Temple's bound for an excited level of Be₂Li₂H₄¹⁷⁺ as a piece of the honeycomb lattice

Nuclei 1–8, of charges 1, 4, 1, 3, 3, 1, 4, 1, are fixed in the xy plane at (0,1), (2,1), (3,0), (5,0), (6,1), (8,1), (9,0) and (11,0), with x in units of 0.3 and y in units of 0.3√3. An electron in ℝ³, at distances r₁, …, r₈ from them, has H = −½Δ − 1/r₁ − 4/r₂ − 1/r₃ − 3/r₄ − 3/r₅ − 1/r₆ − 4/r₇ − 1/r₈ in atomic units. We enclose the lowest level E that transforms like x under C₂h, about the centroid, from a trial function's mean ⟨H⟩ and variance σ².

Bounds are rounded outwards (lower ones down, upper ones up), and gaps come from the printed numbers. Each basis's ⟨H⟩ and Eckart's numerator are rounded up, and ρ and Eckart's denominator down.

The point group C₂h makes the sites within {1,8}, {2,7}, {3,6} and {4,5} equivalent. The distances, which the sums use unrounded, are
site | to 1 | to 2 | to 3 | to 4 | to 5 | to 6 | to 7 | to 8 | others' charge/distance, summed
1 | 0 | 0.6 | 1.04 | 1.59 | 1.8 | 2.4 | 2.75 | 3.34 | 13.4
2 | 0.6 | 0 | 0.6 | 1.04 | 1.2 | 1.8 | 2.16 | 2.75 | 11.5
3 | 1.04 | 0.6 | 0 | 0.6 | 1.04 | 1.59 | 1.8 | 2.4 | 18.8
4 | 1.59 | 1.04 | 0.6 | 0 | 0.6 | 1.04 | 1.2 | 1.8 | 16.0

All trial functions below have E's symmetry. If ρ is at most the next level of that symmetry, then ⟨(H−E)(H−ρ)⟩ ≥ 0, so E ≥ ⟨H⟩ − σ²/(ρ − ⟨H⟩) once ⟨H⟩ < ρ. Birman–Schwinger with N Sturmian shells on each of the 8 sites and a bounded tail certifies these floors under the first three such levels:
N | lowest | second | third | time
2 | −37.7 | −31.5 | −24.2 | 20 ms
4 | −24.6 | −19.4 | −16.1 | 20 ms
6 | −21.5 | −17.3 | −14.3 | 70 ms
8 | −20.5 | −16.8 | −13.9 | 0.2 s
12 | −19.99 | −16.55 | −13.58 | 3.0 s
So take ρ = −16.6.

As a first trial function u, add up
−e^(−2rᵢ²) + e^(−15rᵢ²) for i = 1, and its negative for i = 8;
4e^(−2rᵢ²) + 10e^(−15rᵢ²) for i = 2, and its negative for i = 7;
e^(−2rᵢ²) + e^(−15rᵢ²) for i = 3, and its negative for i = 6;
e^(−2rᵢ²) + e^(−15rᵢ²) for i = 4, and its negative for i = 5.
With T = −½Δ and V = T − H, normalized u has ⟨T⟩ = 6.58, ⟨V⟩ = 25.71, ‖Tu‖² = 143.1, 2⟨Tu,Vu⟩ = 534.1 and ⟨V²⟩ = 829.0. So ⟨H⟩ is in [−19.13, −19.12] and σ² = ‖Hu‖² − ⟨H⟩² ≈ 143.1 − 534.1 + 829.0 − 366.0, from unrounded integrals, is at most 72.0, which gives E ≥ −19.13 − 72.0/2.52 ≥ −47.8.

Now give each site Gaussians with exponents 0.15×2.5ʲ, j = 0–32 for s, 0–16 for p, 0–7 for d and 2–5 for f, and keep their combinations of that symmetry; the interval integrals take 34 s. Temple uses the Ritz vector, and Lehmann's bound is Temple's maximized over the basis, which grows in j or in angular momentum, whichever gives the smaller σ². The split is the percentage of σ² within 0.03 of a site, from 0.03 to 0.3, and beyond 0.3 (uncertified).
basis | size | ⟨H⟩ | σ² ≤ | split | Temple | Lehmann | its gap/(−E)
s, j≤4 | 20 | −18.95 | 63.3 | 38/52/10 | −45.9 | −39.2 | 102%
s, j≤7 | 32 | −19.61 | 46.8 | 84/13/3 | −35.2 | −30.3 | 54%
s, j≤11 | 48 | −19.63 | 11.0 | 81/6/13 | −23.3 | −22.8 | 16%
s, j≤16 | 68 | −19.639 | 2.96 | 32/21/47 | −20.62 | −20.53 | 4.5%
sp, j≤16 | 204 | −19.796 | 1.09 | 82/5/13 | −20.14 | −20.10 | 1.5%
sp, j≤21 | 224 | −19.7966 | 0.292 | 33/18/49 | −19.888 | −19.873 | 0.39%
spd, j≤21 | 320 | −19.8018 | 0.0994 | 91/3/6 | −19.833 | −19.832 | 0.15%
spd, j≤26 | 340 | −19.80185 | 0.0189 | 51/14/35 | −19.8078 | −19.8070 | 0.026%
spdf, j≤26 | 404 | −19.80196 | 0.0104 | 89/4/7 | −19.8053 | −19.8051 | 0.016%
spdf, j≤32 | 428 | −19.801961 | 0.00182 | 38/21/41 | −19.80253 | −19.80242 | 0.0023%
In the last row Temple's bound is 0.00182/3.20 ≈ 0.00057 under ⟨H⟩, and beats the Sturmian floor −19.99.

Raising the top exponent from 3.3×10⁹ to 8.1×10¹¹ divides σ² by 5.7 and lifts Temple's bound by 0.0028, while the unrounded ⟨H⟩ moves by less than 10⁻⁹. A missing cusp costs variance in proportion to (charge × ψ)² at the site. The best ψ has |ψ| = 0.25 at {1,8}, |ψ| = 3.0 at {2,7}, |ψ| = 0.65 at {3,6} and |ψ| = 0.43 at {4,5}, which, counting every site, predicts shares of <1%, 99%, <1% and 1%; within 0.03 of the sites, the row spd, j≤21 has <1%, 98%, 1% and 1%.

Leaving out some of the 428 functions moves the two unrounded bounds as follows:
left out | ⟨H⟩ rises by | Lehmann falls by
j>11 | 8.9×10⁻⁵ | 2.0
exponents up to 0.375 | 8.7×10⁻⁷ | 6.9×10⁻⁶
p | 0.0026 | 0.048
d | 0.00080 | 0.013
f | 0.00011 | 0.0019
those on {1,8} | 0.00071 | 0.024
those on {2,7} | 0.70 | 1.6
those on {3,6} | 0.0043 | 0.077
those on {4,5} | 0.011 | 0.033

The second level's floor from N = 2, −31.5, is under E itself and can't serve as ρ. With ρ = −19.4 from N = 4, Temple's last gap would be 0.0045 in place of 0.00057. Lehmann's method with two levels under ρ = −13.6 gives E ≥ −19.80220. Its floor for the second level of this symmetry, with the second Ritz value, puts that level in [−16.46862, −16.46828], which is [3.33334, 3.33392] above E. By Eckart's inequality, at most (⟨H⟩ − E)/(ρ − E) ≤ 0.00024/3.20 ≤ 7.5×10⁻⁵ of the last Ritz vector's squared norm lies outside the true state. Altogether −19.8022 ≤ E ≤ −19.801961.